Order of two Bloch levels at Γ in a hexagonal lattice with space group P6₃/mmc

A particle in the infinite continuum has H = −∇² + V, with

V = −0.3 C₁ + 0.4 C₂ + 0.4 C₃
C₁ = cos x + cos y + cos(x − y)
C₂ = [sin x − sin y − sin(x − y)] sin z
C₃ = cos 2z

The coordinates are the phases bᵢ·r of the cell's reciprocal basis, so ∇² = ∂x² + ∂x∂y + ∂y² + 0.5∂z², with energies in units of ħ²b₁²/2m. Reciprocal vectors G = (h, j, l) have integer entries, and |G|² = h² + hj + j² + 0.5l².

At Bloch vector k = (0, 0, 0), sector A is even under (x, y, z) → (−x + y, y, z), and odd under (−x, −x + y, z + π) and (y, −x + y, −z). Sector B is even under (−y, −x, z), and odd under (−x, −x + y, z + π) and (x, y, −z + π). Bound their lowest levels, E_A and E_B, and Δ = E_B − E_A.

Bounds are rounded outwards (lower ones down, upper ones up). Percentages, and bounds on Δ for this V, come from the printed numbers.

Term by term V ≥ −(0.3×3 + 0.4×3 + 0.4×1) = −2.5, and subdividing the cell proves V ≥ v = −1.31.

Sector A has symmetrized waves of kinetic energy 0.5, 1, 1.5, …, of which eight are needed.

function | kinetic energy t | mean square
f₁ = sin z | 0.5 | 1/2
f₂ = sin x − sin y − sin(x − y) | 1 | 3/2
f₃ = [cos x + cos y + cos(x − y)] sin z | 1.5 | 3/4
f₄ = [sin x − sin y − sin(x − y)] cos 2z | 3 | 3/4
f₅ = [cos(2x − y) + cos(x − 2y) + cos(x + y)] sin z | 3.5 | 3/4
f₆ = sin 2x − sin 2y − sin(2x − 2y) | 4 | 3/2
f₇ = [cos 2x + cos 2y + cos(2x − 2y)] sin z | 4.5 | 3/4
f₈ = sin 3z | 4.5 | 1/2

C₁f₁ = f₃
C₂f₁ = (1/2) f₂ − (1/2) f₄
C₃f₁ = −(1/2) f₁ + (1/2) f₈
Vf₁ = −0.2 f₁ + 0.2 f₂ − 0.3 f₃ − 0.2 f₄ + 0.2 f₈
C₁f₂ = −f₂ + (1/2) f₆
C₂f₂ = (3/2) f₁ − f₃ + f₅ − (1/2) f₇
C₃f₂ = f₄
Vf₂ = 0.6 f₁ + 0.3 f₂ − 0.4 f₃ + 0.4 f₄ + 0.4 f₅ − 0.15 f₆ − 0.2 f₇

So f₁ has energy θ = 0.5 − 0.2 = 0.3, and squared couplings (after normalization) w₂ = 0.2²×3 = 0.12, w₃ = 0.3²×(3/2) = 0.135, w₄ = 0.2²×(3/2) = 0.06 and w₈ = 0.2² = 0.04. Orthogonal to f₁ and f₂, H ≥ t + v ≥ 1.5 − 1.31 = 0.19. So E = −0.149 is a lower bound if the Schur complement of H − E on f₁ and f₂ is nonnegative. Each other function lowers that by at most the product of its couplings over t + v − E, which leaves 1/2 × [[a, b], [b, c]], with
a = 0.449 − 0.135/0.339 − 0.06/1.839 − 0.04/3.339 ≥ 0.0061
c = 4.347 − 0.24/0.339 − 0.24/1.839 − 0.24/2.339 − 0.0675/2.839 − 0.06/3.339 ≥ 3.3641
|b| = |0.6 − 0.18/0.339 + 0.12/1.839| ≤ 0.1343
As a > 0 and ac ≥ b², E_A ≥ −0.149. From above, f₁ + u f₂ has energy (0.3 + 1.2 u + 3.9 u²)/(1 + 3 u²), and u = −0.18 gives E_A ≤ 0.192.

Sector B starts at t = 0.5, 1.5, 3, …, of which eight are needed.

function | t | mean square
g₁ = cos z | 0.5 | 1/2
g₂ = [cos x + cos y + cos(x − y)] cos z | 1.5 | 3/4
g₃ = [sin x − sin y − sin(x − y)] sin 2z | 3 | 3/4
g₄ = [cos(2x − y) + cos(x − 2y) + cos(x + y)] cos z | 3.5 | 3/4
g₅ = [cos 2x + cos 2y + cos(2x − 2y)] cos z | 4.5 | 3/4
g₆ = cos 3z | 4.5 | 1/2
g₇ = [cos x + cos y + cos(x − y)] cos 3z | 5.5 | 3/4
g₈ = [sin 2x − sin 2y − sin(2x − 2y)] sin 2z | 6 | 3/4

C₁g₁ = g₂
C₂g₁ = (1/2) g₃
C₃g₁ = (1/2) g₁ + (1/2) g₆
Vg₁ = 0.2 g₁ − 0.3 g₂ + 0.2 g₃ + 0.2 g₆
C₁g₂ = (3/2) g₁ + g₂ + g₄ + (1/2) g₅
C₂g₂ = −(1/2) g₃ + (1/4) g₈
C₃g₂ = (1/2) g₂ + (1/2) g₇
Vg₂ = −0.45 g₁ − 0.1 g₂ − 0.2 g₃ − 0.3 g₄ − 0.15 g₅ + 0.2 g₇ + 0.1 g₈

Here θ = 0.5 + 0.2 = 0.7, and w₂ = 0.3²×(3/2) = 0.135, w₃ = 0.2²×(3/2) = 0.06 and w₆ = 0.2² = 0.04. Keeping g₁ and g₂, with E = 0.5 below 3 − 1.31:
a = 0.2 − 0.06/1.19 − 0.04/2.69 ≥ 0.1347
c = 1.35 − 0.06/1.19 − 0.135/1.69 − 0.03375/2.69 − 0.06/3.69 − 0.015/4.19 ≥ 1.1873
|b| = |−0.45 + 0.06/1.19| ≤ 0.3996
As a > 0 and ac ≥ b², E_B ≥ 0.5. From above, g₁ + u g₂ has energy (0.7 − 0.9 u + 2.1 u²)/(1 + 1.5 u²), and u = 0.35 gives E_B ≤ 0.543.

So far 0.308 ≤ Δ ≤ 0.692, which already puts A lower. Now let P project on a sector's n functions of least kinetic energy, listed above or not. Ritz's upper bound ignores the rest. Schur's lower bound keeps the couplings to them, but lowers V to −1.31 among them. Aronszajn's lowers W = V + 1.31 ≥ 0 to WP(PWP)⁻¹PW, and also bounds the second level, which Temple's inequality needs.

sector | n | Ritz (upper) | Schur | Aronszajn | Temple | (upper − best lower)/splitting | time
A | 1 | 0.30 | −0.52 | −0.39 | no bound | 153% | 5 ms
A | 3 | 0.102 | 0.044 | 0.050 | −0.086 | 12% | 4 ms
A | 8 | 0.0673 | 0.0657 | 0.0658 | 0.0573 | 0.33% | 4 ms
A | 18 | 0.066023 | 0.066012 | 0.066012 | 0.065853 | 0.0024% | 5 ms
A | 41 | 0.06601307 | 0.06601305 | 0.06601305 | 0.06601300 | 4.4×10⁻⁶% | 6 ms
B | 1 | 0.70 | −0.02 | 0.06 | −1.06 | 142% | 4 ms
B | 3 | 0.535 | 0.507 | 0.508 | 0.461 | 6.0% | 4 ms
B | 7 | 0.51719 | 0.51656 | 0.51657 | 0.51394 | 0.14% | 4 ms
B | 16 | 0.516711 | 0.516697 | 0.516697 | 0.516561 | 0.0031% | 4 ms
B | 37 | 0.51669856 | 0.51669855 | 0.51669855 | 0.51669850 | 2.2×10⁻⁶% | 7 ms

Hence 0.45068548 ≤ Δ ≤ 0.45068551, and A is lower. Among all the levels at this k (uncertified), E_A is band 2 and E_B is band 3.

First-order perturbation theory gives Δ = 0.4. Second order gives 0.3 − 0.12/0.5 − 0.135/1 − 0.06/2.5 − 0.04/4 ≈ −0.109 for A, which is provably too low, by about 39% of |Δ|. For B it gives 0.7 − 0.135/1 − 0.06/2.5 − 0.04/4 ≈ 0.531, which is provably too high, by about 3.2% of |Δ|.

By Hellmann–Feynman, ⟨C⟩ is a level's slope in that term's amplitude. The means in the converged states are uncertified, and the last column is proved.

term | mean in f₁ | in state A | in g₁ | in state B | Δ without the term
C₁ | 0 | 0.76 | 0 | 1.07 | [0.576, 0.577]
C₂ | 0 | −0.35 | 0 | −0.05 | [0.399, 0.400]
C₃ | −1/2 | −0.54 | 1/2 | 0.44 | [0.0554, 0.0555]